Order of two Bloch levels at Γ in a face-centred cubic lattice with space group F4̄3m

A particle in the infinite continuum has H = −∇² + V, with

V = 4 C₁ + 1.5 C₂
C₁ = sin x sin y sin z
C₂ = cos 3x cos y cos z + cyclic

Lengths are in units of a/2π and energies of (2πħ/a)²/2m, for a cube of side a. Reciprocal vectors G = (h, j, l) have integer entries that are all even or all odd, and |G|² = h² + j² + l².

At Bloch vector k = (0, 0, 0), sector A is odd under (x, y, z) → (x, z, y) and (−x, −z, y). Sector B is even under (−y, −x, z), (z, y, x) and (y, x, z). Bound their lowest levels, E_A and E_B, and Δ = E_B − E_A. “+ cyclic” adds the two images, under x → y → z → x, of all the terms before it in its sum.

Bounds and percentage ranges are rounded outwards (lower limits down, upper ones up), and each term in a sum's upper bound is rounded up. Percentages, and bounds on Δ for this V, come from the printed numbers.

Term by term V ≥ −(4×1 + 1.5×3) = −8.5, and subdividing the cell proves V ≥ v = −4.51.

Sector A has symmetrized waves of kinetic energy 4, 8, 11, …, of which five are needed.

function | kinetic energy t | mean square
f₁ = cos 2y − cos 2z | 4 | 1
f₂ = cos x cos 3y cos z − cos x cos y cos 3z | 11 | 1/4
f₃ = sin x sin 3y sin z − sin x sin y sin 3z | 11 | 1/4
f₄ = cos 3x cos 3y cos z − cos 3x cos y cos 3z | 19 | 1/4
f₅ = cos x cos 5y cos z − cos x cos y cos 5z | 27 | 1/4

C₁f₁ = (1/2) f₃
C₂f₁ = −(1/2) f₂ + (1/2) f₄ + (1/2) f₅
Vf₁ = −0.75 f₂ + 2 f₃ + 0.75 f₄ + 0.75 f₅

So f₁ has energy θ = 4, and squared couplings (after normalization) w₂ = 0.75²/4 = 0.140625, w₃ = 2²/4 = 1, w₄ = 0.75²/4 = 0.140625 and w₅ = 0.75²/4 = 0.140625. Orthogonal to f₁, H ≥ t + v ≥ 8 − 4.51 = 3.49. By the Schur complement, any E below 3.49 with Σ w/(t + v − E) ≤ θ − E is a lower bound. At E = 3.48 the sum is 1.140625/3.01 + 0.140625/11.01 + 0.140625/19.01 ≤ 0.379 + 0.013 + 0.008 = 0.400, and θ − E = 0.52, so E_A ≥ 3.48. Temple's inequality gives nothing from f₁, since 3.49, the bound on the sector's second level, doesn't exceed θ. V averages 0 in f₃, so f₁ + u f₃ has energy (4 + u + 2.75 u²)/(1 + 0.25 u²), and u = −0.28 gives E_A ≤ 3.86.

Sector B starts at t = 0, 3, 3, …, of which three are needed.

function | t | mean square
g₁ = 1 | 0 | 1
g₂ = sin x sin y sin z | 3 | 1/8
g₃ = cos 3x cos y cos z + cyclic | 11 | 3/8

C₁g₁ = g₂
C₂g₁ = g₃
Vg₁ = 4 g₂ + 1.5 g₃

Here θ = 0, and w₂ = 4²/8 = 2 and w₃ = 1.5²×(3/8) = 0.84375. E must stay below 3 − 4.51 = −1.51. At E = −2.39 the sum is 2/0.88 + 0.84375/8.88 ≤ 2.273 + 0.096 = 2.369, and θ − E = 2.39, so E_B ≥ −2.39. Temple fails, as −1.51 ≤ θ. V averages 0 in g₂, so g₁ + u g₂ has energy (u + 0.375 u²)/(1 + 0.125 u²), and u = −1.1 gives E_B ≤ −0.56.

So far −6.25 ≤ Δ ≤ −4.04, which already puts B lower. Now let P project on a sector's n functions of least kinetic energy, listed above or not. Ritz's upper bound ignores the rest. Schur's lower bound keeps the couplings to them, but lowers V to −4.51 among them. Aronszajn's lowers W = V + 4.51 ≥ 0 to WP(PWP)⁻¹PW, and also bounds the second level, which Temple's inequality needs.

sector | n | Ritz (upper) | Schur | Aronszajn | Temple | (upper − best lower)/splitting | time
A | 1 | 4.00 | 3.48 | 3.48 | no bound | 11% | 4 ms
A | 4 | 3.839 | 3.812 | 3.813 | 3.753 | 0.57% | 4 ms
A | 10 | 3.8264 | 3.8176 | 3.8177 | 3.7861 | 0.19% | 5 ms
A | 24 | 3.819334 | 3.819283 | 3.819284 | 3.818871 | 0.0011% | 7 ms
B | 1 | 0.00 | −2.39 | −2.06 | no bound | 45% | 5 ms
B | 3 | −0.56 | −1.61 | −1.15 | −3.30 | 13% | 5 ms
B | 7 | −0.747 | −0.765 | −0.764 | −0.814 | 0.37% | 5 ms
B | 19 | −0.75926 | −0.75939 | −0.75939 | −0.76081 | 0.0028% | 7 ms
B | 43 | −0.75937519 | −0.75937527 | −0.75937527 | −0.75937709 | 1.7×10⁻⁶% | 9 ms

Hence −4.57870927 ≤ Δ ≤ −4.57865919, and B is lower. Among all the levels at this k (uncertified), E_A is shared by bands 10 and 11 and E_B is band 1.

First-order perturbation theory gives Δ = −4. Second order gives 4 − 1.140625/7 − 0.140625/15 − 0.140625/23 ≈ 3.82156 for A, which is provably too high, by 0.048% to 0.050% of |Δ|. For B it gives 0 − 2/3 − 0.84375/11 ≈ −0.74337, which is provably too high, by about 0.35% of |Δ|.

By Hellmann–Feynman, ⟨C⟩ is a level's slope in that term's amplitude. Every term has mean 0 in f₁ and g₁. The means in the converged states are uncertified, and the last column is proved.

term | mean in state A | in state B | Δ without the term
C₁ | −0.07 | −0.35 | [−4.05, −4.04]
C₂ | −0.05 | −0.07 | [−4.56, −4.55]